Building the Kantorovich potential of three electrons on 9 sites of a honeycomb lattice

A finite lattice model has three electrons, at most one per site. Along two unit vectors at 60°, the sites are A (3,0), B (4,0), C (2,1), D (2,2), E (3,2), F (0,3), G (1,3), H (3,3), J (2,4):

     A B
    C
     D E
  F G   H
       J

The Coulomb pair energy 120/r is rounded to w = 120, 69, 60, 45, 40, 35, 33 at squared distances r² = 1, 3, 4, 7, 9, 12, 13. The mean occupations are ρ = A 0.2, B 0.1, C 0.2, D 0.4, E 0.3, F 0.4, G 0.9, H 0.2, J 0.3. A plan is a mixture of configurations (lists of occupied sites) with these means, and V is the least mean repulsion of any plan. No quantum state with these occupations has less.

The pair energies are
    B   C   D   E  F   G   H   J
A 120 120  69  60 40  45  40  33
B      69  60  69 33  40  45  35
C         120  69 60  69  45  40
D             120 69 120  69  60
E                 45  69 120  69
F                    120  40  45
G                         60  69
H                            120

Given any potential u on the sites, call a configuration's repulsion minus its sum of u its net energy. If c is the lowest of the 84 net energies, averaging gives V ≥ c + Σ u_i ρ_i. Start from the potential of ρ less the one unit of charge nearest the site (its own first), rounded: u = A 86, B 81, C 121, D 175, E 127, F 122, G 164, H 105, J 108. The lowest is DFJ, with c = 174 − 175 − 122 − 108 = −231, so V ≥ −231 + 407.4 = 176.4.

If every lowest configuration has at most k electrons in a set S, but ρ(S) > k, raising u on S by δ gains δ(ρ(S) − k), until a fuller configuration ties. Each step scans many sets for an S with a large gain. It lists the configurations that are lowest, then one that ties with them soonest and its present net energy.
1. S = EG has ρ = 1.2 but gets none from DFJ. CEG has 2 there, at 207 − 121 − 127 − 164 = −205, so δ = 26/2 = 13. Now u = (86, 81, 121, 175, 140, 122, 177, 105, 108), c = −231, V ≥ 192.
2. S = FG has ρ = 1.3 but gets 1 from CEG, DFJ. EFG has 2 there, at 234 − 140 − 122 − 177 = −205, so δ = 26. Now u = (86, 81, 121, 175, 140, 148, 203, 105, 108), c = −257, V ≥ 199.8.
3. S = DG has ρ = 1.3 but gets 1 from CEG, DFJ, EFG. BDG has 2 there, at 220 − 81 − 175 − 203 = −239, so δ = 18. Now u = (86, 81, 121, 193, 140, 148, 221, 105, 108), c = −275, V ≥ 205.2.
4. S = AGHJ has ρ = 1.6 but gets 1 from BDG, CEG, DFJ, EFG. AEG has 2 there, at 174 − 86 − 140 − 221 = −273, so δ = 2. Now u = (88, 81, 121, 193, 140, 148, 223, 107, 110), c = −277, V ≥ 206.4.
5. S = ACDFG has ρ = 2.1 but gets 2 from AEG, BDG, CEG, CGH, DFJ, DGJ, EFG. ADG has 3 there, at 234 − 88 − 193 − 223 = −270, so δ = 7. Now u = (95, 81, 128, 200, 140, 155, 230, 107, 110), c = −291, V ≥ 207.1.
6. S = ABFGHJ has ρ = 2.1 but gets at most 2 from ADG, AEG, BDG, CEG, CGH, DFJ, DGJ, EFG. AGJ has 3 there, at 147 − 95 − 230 − 110 = −288, so δ = 3. Now u = (98, 84, 128, 200, 140, 158, 233, 110, 113), c = −297, V ≥ 207.4.

The lowest configurations can now be mixed into ρ, and such a plan attains the bound:
probability | configuration | repulsion | sum of u
0.3 | EFG | 45 + 69 + 120 = 234 | 531
0.2 | CGH | 69 + 45 + 60 = 174 | 471
0.1 | ADG | 69 + 45 + 120 = 234 | 531
0.1 | AGJ | 45 + 33 + 69 = 147 | 444
0.1 | BDG | 60 + 40 + 120 = 220 | 517
0.1 | DFJ | 69 + 60 + 45 = 174 | 471
0.1 | DGJ | 120 + 60 + 69 = 249 | 546
Hence V = 0.3·234 + 0.2·174 + 0.1·234 + 0.1·147 + 0.1·220 + 0.1·174 + 0.1·249 = 207.4, which is 78.91 below the mean field, Σ_{i<j} w_ij ρ_i ρ_j = 286.31. Relative to that 78.91, the gap was 39% initially, 20% after step 1, 2.8% after step 3 and 0.38% after step 5.